Glauber dynamics of the Ising model with mixed couplings in a field on the centred square lattice

Every site of the centred square lattice (each corner site has 4 axial bonds and 4 diagonal bonds; each centre site has 4 diagonal bonds) has a spin + or −. A configuration's weight has a factor 9/10 per axial bond with equal spins, 4/3 per diagonal bond with equal spins and 3 per +. At rate 1 each site is redrawn given the rest. Bound the generator's least nonzero decay rate Δ, for all large periodic systems whose sides are multiples of 6 cells.

All bounds and ranges are rounded outwards (lower limits down, upper ones up). The percentage width comes from the printed bounds.

Dobrushin's bound. A one-site difference between two coupled copies heals at rate 1. It spreads to a neighbour no faster than its influence, the total variation by which it changes that neighbour's law. So Δ ≥ 1 − Σ influence. Throughout, outside neighbours are treated as independent, even if shared or adjacent, which only adds cases. A site's law, as one neighbour (the partner) changes, with one row for each value of its odds:
other neighbours | odds +:− without the partner | P(+) if the partner is +, − | influence (decimals rounded up)
corner site, axial bond (largest only):
axial +++, diagonal +−−− | 19683:16000 | 177147/337147, 2187/3787 | 0.0521
axial +++, diagonal −−−− | 177147:256000 | 1594323/4154323, 19683/45283 | 0.0509
axial ++−, diagonal −−−− | 2187:2560 | 19683/45283, 243/499 | 0.0524
axial +−−, diagonal −−−− | 135:128 | 243/499, 75/139 | 0.0526
axial −−−, diagonal −−−− | 125:96 | 75/139, 625/1057 | 0.0518
corner site, diagonal bond (largest only):
axial ++++, diagonal +−− | 59049:40000 | 19683/29683, 177147/337147 | 0.1377
axial ++++, diagonal −−− | 531441:640000 | 177147/337147, 1594323/4154323 | 0.1417
axial +++−, diagonal −−− | 6561:6400 | 2187/3787, 19683/45283 | 0.1429
axial ++−−, diagonal −−− | 81:64 | 27/43, 243/499 | 0.1410
axial +−−−, diagonal −−− | 25:16 | 25/37, 75/139 | 700/5143
centre site, diagonal bond:
diagonal +++ | 64:9 | 256/283, 16/19 | 336/5377
diagonal ++− | 4:1 | 16/19, 3/4 | 7/76
diagonal +−− | 9:4 | 3/4, 27/43 | 21/172
diagonal −−− | 81:64 | 27/43, 243/499 | 0.1410
With the largest influences rounded up, weighting corner and centre sites 6:5 multiplies each term by the neighbour's weight over the site's, and 1 − max(4·0.0526 + (10/3)·0.141, (24/5)·0.1429) gives Δ ≥ 0.314.

Pairs. Minus the generator is a sum H of projectors hₓ = 1 − (conditional average over site x), which commute unless adjacent, so H² ≥ H + Σ{h,h′} over bonds. Also {h,h′} ≥ −c(th + h′/t) for any t > 0, with c the two sites' maximal correlation given the rest. The largest distinct values:
bond | their odds without each other | joint weights | c²
axial | 19683:16000, 135:128 | [[531441,559872], [480000,409600]] | 0.002739
axial | 2187:2560, 2187:2560 | [[4782969,6220800], [6220800,6553600]] | 0.002736
axial | 2187:2560, 135:128 | [[59049,62208], [76800,65536]] | 0.002751
axial | 135:128, 135:128 | [[18225,19200], [19200,16384]] | 0.002766
diagonal | 59049:40000, 81:64 | [[4782969,2834352], [2430000,2560000]] | 0.01940
diagonal | 531441:640000, 81:64 | [[43046721,25509168], [38880000,40960000]] | 0.01996
diagonal | 6561:6400, 81:64 | [[531441,314928], [388800,409600]] | 0.02013
diagonal | 81:64, 81:64 | [[6561,3888], [3888,4096]] | 0.01986
So c ≤ 0.0526 on axial bonds and 0.1419 on diagonal bonds. Then weighting corner and centre sites 6:5 multiplies each term by the neighbour's weight over the site's, and 1 − max(4·0.0526 + (10/3)·0.1419, (24/5)·0.1419) gives Δ ≥ 0.3166.

Clusters. A semidefinite program shares the products in H² among the bonds and the connected sets of k sites, so that each set's Σb{h,h′} + Σah is ≥ 0 for every boundary. Then Δ ≥ 1 − Σa, summed over the sets that contain a site.
k | shapes | boundary cases | Δ ≥ (each a constant) | Δ ≥ (each a depends on the neighbours) | unknowns in the latter | seconds
2 | 2 | 290 | 0.317 | 0.529 | 88 | 0.2
3 | 5 | 5908 | 0.546 | 0.692 | 471 | 25
Without the positive products of non-neighbours, k = 3 gives 0.690.

Upper bound. Δ ≤ ⟨H²⟩/⟨H⟩ for any test function. Take Σεₓuₓ, with u = 1, −1 on +, − and ε of one sign, of size 3:4 on corner and centre sites. With dₓ = hₓuₓ, the ratio is 1 + 2Σ_bonds Re(ε*ε′)⟨dd′⟩/Σ_sites |ε|²⟨d²⟩. Each average lies between its extremes over all boundary conditions of a surrounding patch:
patch | ⟨d²⟩ corner | ⟨d²⟩ centre | ⟨dd′⟩ axial | ⟨dd′⟩ diagonal | Δ ≤
14 sites (0.09 s) | 0.514 to 0.575 | 0.448 to 0.544 | 0.0144 to 0.0175 | −0.0508 to −0.0387 | 0.778
20 sites (0.8 s) | 0.53 to 0.564 | 0.469 to 0.496 | 0.0147 to 0.0165 | −0.0454 to −0.04 | 0.751
Per cell, the last is 1 + (36·0.0165 − 96·0.04)/(9·0.564 + 16·0.496). So 0.692 ≤ Δ ≤ 0.751, a width of 7.9% of the upper bound.